Two-electron density-matrix bounds for HNSeH with N–Se at 2.1 Å, (7e, 6o)

The model geometry is planar Cs, with these bond lengths in Å: N–Se 1.79; N–H1 1.03; Se–H2 1.48. Angles: H1–N–Se 103°, H2–Se–N 95°. Dihedral: H1–N–Se–H2 180°. From there N–Se is set to 2.1 Å, the pieces moving rigidly. H is the Coulomb Hamiltonian of 7 electrons in the 6 natural orbitals of a ²A″ CASSCF/cc-pVDZ solution, with 18 inner orbitals (14 a′, 4 a″) kept full. This finite model is defined by its integrals in double precision, and its lower bounds say nothing about the continuum.

Orbitals (Cs labels; main atomic weights):
1 (a″): Se 4pπ
2 (a′): σ(Se–H2); Se 4p 55%, H2 1s 43%
3 (a′): σ(N–Se); N 2p 51%, Se 4p 47%
4 (a″): N 2pπ
5 (a′): σ*(N–Se); Se 4p 49%, N 2p 44%
6 (a′): σ*(Se–H2); H2 1s 50%, Se 4p 40%

The determinant Φ with occupations |222100⟩ and unpaired spins up lies at −2455.3398 hartree. E is H's lowest doublet eigenvalue, in millihartree (mEh) from there, and −E will be called the correlation energy. How closely does each positivity condition bound E, and what does it forbid?

Energy bounds are rounded outwards (lower ones down, upper ones up). The gaps and percentages that follow come from the printed numbers, and are rounded down where marked ≥.

⟨H⟩ is linear in the one- and two-electron density matrices (the moments), so its minimum under conditions that every state obeys is a lower bound, here certified in interval arithmetic. The minimizing moments are called the optimum. With annihilators a, occupations n = a†a and their total N, ⟨B†B⟩ ≥ 0 for any linear combination B of monomials aa (D), a†a† (Q) or a†a (G). For aaa (T1) or a†aa (T2), the three-electron terms cancel in ⟨B†B + BB†⟩ ≥ 0. With S_z = S = 1/2, the sum rules are ⟨X(N↑ − 4)⟩ = ⟨X(N↓ − 3)⟩ = ⟨XS₊⟩ = 0 for X = 1 or a†a. They fix 6 ↑↑, 12 ↑↓ and 3 ↓↓ electron pairs, and 1, 6 and 3 hole pairs. The 500 distinct moments fill blocks of these sizes.
operators | A′ | A″
D, Q, ΔS_z = 0 | 20 | 16
D, Q, ΔS_z = ±1 | 7 | 8
G, ΔS_z = 0 | 40 | 32
G, ΔS_z = ±1 | 20 | 16
T1, ΔS_z = ±1/2 | 44 | 46
T1, ΔS_z = ±3/2 | 8 | 12
T2, ΔS_z = ±1/2 | 156 | 150
T2, ΔS_z = ±3/2 | 44 | 46

H couples Φ by V = 153 mEh to a function with occupations |220120⟩ that lies Δ = 655 above it, so those two alone reach about Δ/2 − √(V² + Δ²/4) = −34. Full CI (102 ²A″ functions) gives a state Ψ with the leading weights |222100⟩ 0.923, |220120⟩ 0.041, |202102⟩ 0.013, |121210⟩ 0.011, |221110⟩ 0.0087, |120220⟩ 0.0013 and occupations 1.986, 1.971, 1.894, 1.013, 0.107, 0.030. Ψ proves E ≤ −61.8032 and is numerically exact, so a lower bound's gap to that is its own slack. Among cheaper upper bounds, CISD (43 functions) gives −59.0, CISDT (84 functions) gives −60.30 and CISDTQ (101 functions) gives −61.762, with excitations counted by orbital occupations.

In the ladder, Pauli caps each spin orbital at one electron. An eigenvalue is the least value of a condition's mean square over B with coefficients of norm 1, and the last column has those below −10⁻⁵ of the next two conditions, at each optimum.
conditions | E ≥ | gap | gap over −E | seconds | eigenvalues
D | −2478 | 2416.1968 | 3910% | 0.1 | Q −2.5, G −8.9
D+Pauli | −1919 | 1857.1968 | 3005% | 0.2 | Q −1.0, G −4.7
DQ | −250.0 | 188.1968 | 305% | 0.2 | G −0.79, T1 −0.41
DG | −67.18 | 5.3768 | 8.7% | 0.3 | Q −0.035, T1 −0.028
DQG | −64.32 | 2.5168 | 4.1% | 0.4 | T1 −0.0046, T2 −0.0073
DQG+T1 | −62.262 | 0.4588 | 0.74% | 0.8 | T2 −0.0012
DQG+T2 | −61.8195 | 0.0163 | 0.026% | 3.8 | –
DQG+T1+T2 | −61.8195 | 0.0163 | 0.026% | 4.3 | –

D alone lets orbital 2 [σ(Se–H2)] hold 3.46 electrons, and Pauli closes 23% of the D gap.

The D+Pauli optimum violates Q, for example on orbital 2 [σ(Se–H2)]. For B = a†₂↑a†₂↓, B†B = (1−n₂↑)(1−n₂↓) = 1 − n₂↑ − n₂↓ + n₂↑n₂↓ has the mean 0.014 in Ψ, but −0.974 in that optimum. In all, Q closes 90% of the D+Pauli gap. Imposing this inequality alone gives E ≥ −1582, or 20% of the gain from Q.

The DQ optimum violates G, for example on orbitals 2 [σ(Se–H2)], 5 [σ*(N–Se)] and 6 [σ*(Se–H2)]. Take B₁ = a†₆↓a₅↑ and B₂ = a†₂↓a₅↑.
rounded mean of | Ψ | DQ
B₁†B₁ = n₅↑(1−n₆↓) = n₅↑ − n₅↑n₆↓ | 0.057 | 0.263
B₂†B₂ = (1−n₂↓)n₅↑ = n₅↑ − n₂↓n₅↑ | 0.001 | 0.015
B₁†B₂ = −n₅↑a†₂↓a₆↓ | 0.000 | 0.223
In the last column the cross term's size exceeds the Cauchy–Schwarz limit √(0.263×0.015) = 0.063. For B = B₁ − B₂, ⟨B†B⟩ = 0.263 + 0.015 − 2×0.223 = −0.168, against 0.058 in Ψ. In all, G closes 99% of the DQ gap. Imposing this 2×2 block alone gives E ≥ −248.7, or 0.7% of the gain from G. All of G on these 3 orbitals gives E ≥ −244.9, or 2.7% of that gain.

The DG optimum violates Q, for example on orbitals 3 [σ(N–Se)] and 5 [σ*(N–Se)]. For B = a†₃↑a†₅↑, B†B = (1−n₃↑)(1−n₅↑) = 1 − n₃↑ − n₅↑ + n₃↑n₅↑ has the rounded mean 0.000 in Ψ, but −0.005 in that optimum. In all, Q closes 53% of the DG gap. Imposing this inequality alone gives E ≥ −66.77, or 14% of the gain from Q. All of Q on these 2 orbitals gives E ≥ −66.61, or 20% of that gain.

The DQG optimum violates T1, for example on orbitals 1 [Se 4pπ], 2 [σ(Se–H2)] and 6 [σ*(Se–H2)]. For B = a₆↑a₂↓a₁↓ (braces are anticommutators), {B†, B} = n₁↓n₂↓n₆↑ + (1−n₁↓)(1−n₂↓)(1−n₆↑) = 1 − n₁↓ − n₂↓ − n₆↑ + n₁↓n₂↓ + n₁↓n₆↑ + n₂↓n₆↑ has the rounded mean 0.000 in Ψ, but −0.002 in that optimum. In all, T1 closes 82% of the DQG gap. Imposing this inequality alone gives E ≥ −64.27, or 2.4% of the gain from T1. All of T1 on these 3 orbitals gives E ≥ −63.88, or 21% of that gain.

The DQG optimum violates T2, for example on orbitals 2 [σ(Se–H2)], 4 [N 2pπ] and 6 [σ*(Se–H2)]. For B = a†₄↓a₆↑a₂↑, {B†, B} = n₂↑(1−n₄↓)n₆↑ + (1−n₂↑)n₄↓(1−n₆↑) = n₄↓ − n₂↑n₄↓ + n₂↑n₆↑ − n₄↓n₆↑ has the mean 0.0004 in Ψ, but −0.0020 in that optimum. In all, T2 closes 99.4% of the DQG gap. Imposing this inequality alone gives E ≥ −64.20, or 4.8% of the gain from T2. All of T2 on these 3 orbitals gives E ≥ −64.12, or 8.0% of that gain.

The DQG+T1 optimum violates T2, for example on orbitals 1 [Se 4pπ], 2 [σ(Se–H2)], 3 [σ(N–Se)], 4 [N 2pπ] and 5 [σ*(N–Se)]. Take B₁ = a†₃↑a₅↓a₄↓, B₂ = a†₅↑a₃↓a₁↓, B₃ = a†₃↑a₃↓a₁↓ and B₄ = a†₂↑a₂↓a₁↓, with {B₁†, B₂} = {B₁†, B₄} = 0.
rounded mean of | Ψ | DQG+T1
{B₁†, B₁} = (1−n₃↑)n₄↓n₅↓ + n₃↑(1−n₄↓)(1−n₅↓) = n₃↑ − n₃↑n₄↓ − n₃↑n₅↓ + n₄↓n₅↓ | 0.93758 | 0.93701
{B₂†, B₂} = n₁↓n₃↓(1−n₅↑) + (1−n₁↓)(1−n₃↓)n₅↑ | 0.93734 | 0.93633
{B₃†, B₃} = n₁↓(1−n₃↑)n₃↓ + (1−n₁↓)n₃↑(1−n₃↓) | 0.00655 | 0.00647
{B₄†, B₄} = n₁↓(1−n₂↑)n₂↓ + (1−n₁↓)n₂↑(1−n₂↓) | 0.00030 | 0.00066
{B₁†, B₃} = [(1−n₃↑) + n₃↑]a†₄↓a†₅↓a₃↓a₁↓ = a†₄↓a†₅↓a₃↓a₁↓ | 0.06311 | 0.06485
{B₂†, B₃} = −[n₁↓n₃↓ − (1−n₁↓)(1−n₃↓)]a†₃↑a₅↑ = (1 − n₁↓ − n₃↓)a†₃↑a₅↑ | −0.04378 | −0.04366
{B₂†, B₄} = [n₁↓ + (1−n₁↓)]a†₂↑a†₃↓a₅↑a₂↓ = a†₂↑a†₃↓a₅↑a₂↓ | −0.00002 | −0.00005
{B₃†, B₄} = [n₁↓ + (1−n₁↓)]a†₂↑a†₃↓a₃↑a₂↓ = a†₂↑a†₃↓a₃↑a₂↓ | −0.00027 | −0.00036
For B = 3B₁ − 2B₂ − 39B₃ − 16B₄, the last column gives ⟨B†B + BB†⟩ = 9×0.93701 + 4×0.93633 + 1521×0.00647 + 256×0.00066 − 234×0.06485 − 156×0.04366 − 64×0.00005 − 1248×0.00036 = −0.25010, against 0.29127 in Ψ. In all, T2 closes 96% of the DQG+T1 gap. Imposing this 4×4 block alone gives E ≥ −62.256, or 1.4% of the gain from T2. All of T2 on these 5 orbitals gives E ≥ −62.163, or 22% of that gain.

The optima's moments, here and above, are uncertified. In this selection, n with no arrow counts both spins, and S is an orbital's spin.
rounded mean of | Ψ | DQG+T1+T2 | DQG+T1 | DQG | DQ
n₁ | 1.986 | 1.986 | 1.985 | 1.980 | 1.609
n₂ | 1.971 | 1.971 | 1.970 | 1.969 | 1.703
n₃ | 1.894 | 1.894 | 1.894 | 1.892 | 1.619
n₄ | 1.013 | 1.013 | 1.013 | 1.014 | 0.944
n₅ | 0.107 | 0.107 | 0.108 | 0.114 | 0.678
n₆ | 0.030 | 0.030 | 0.031 | 0.032 | 0.447
a†₅↑a†₅↓a₃↓a₃↑ | −0.196 | −0.196 | −0.196 | −0.198 | −0.229
a†₆↑a†₆↓a₂↓a₂↑ | −0.118 | −0.118 | −0.118 | −0.119 | −0.109
a†₅↑a†₅↓a₁↓a₁↑ | −0.020 | −0.020 | −0.021 | −0.029 | −0.009
S₃·S₅ | −0.006 | −0.006 | −0.006 | −0.008 | 0.009
S₃·S₄ | −0.005 | −0.005 | −0.005 | −0.005 | −0.021

So −61.8195 ≤ E ≤ −61.8032. CISD provably holds at least 59.0/64.32 ≥ 91.7% of the correlation energy by DQG, and 59.0/61.8195 ≥ 95.4% by DQG+T1+T2.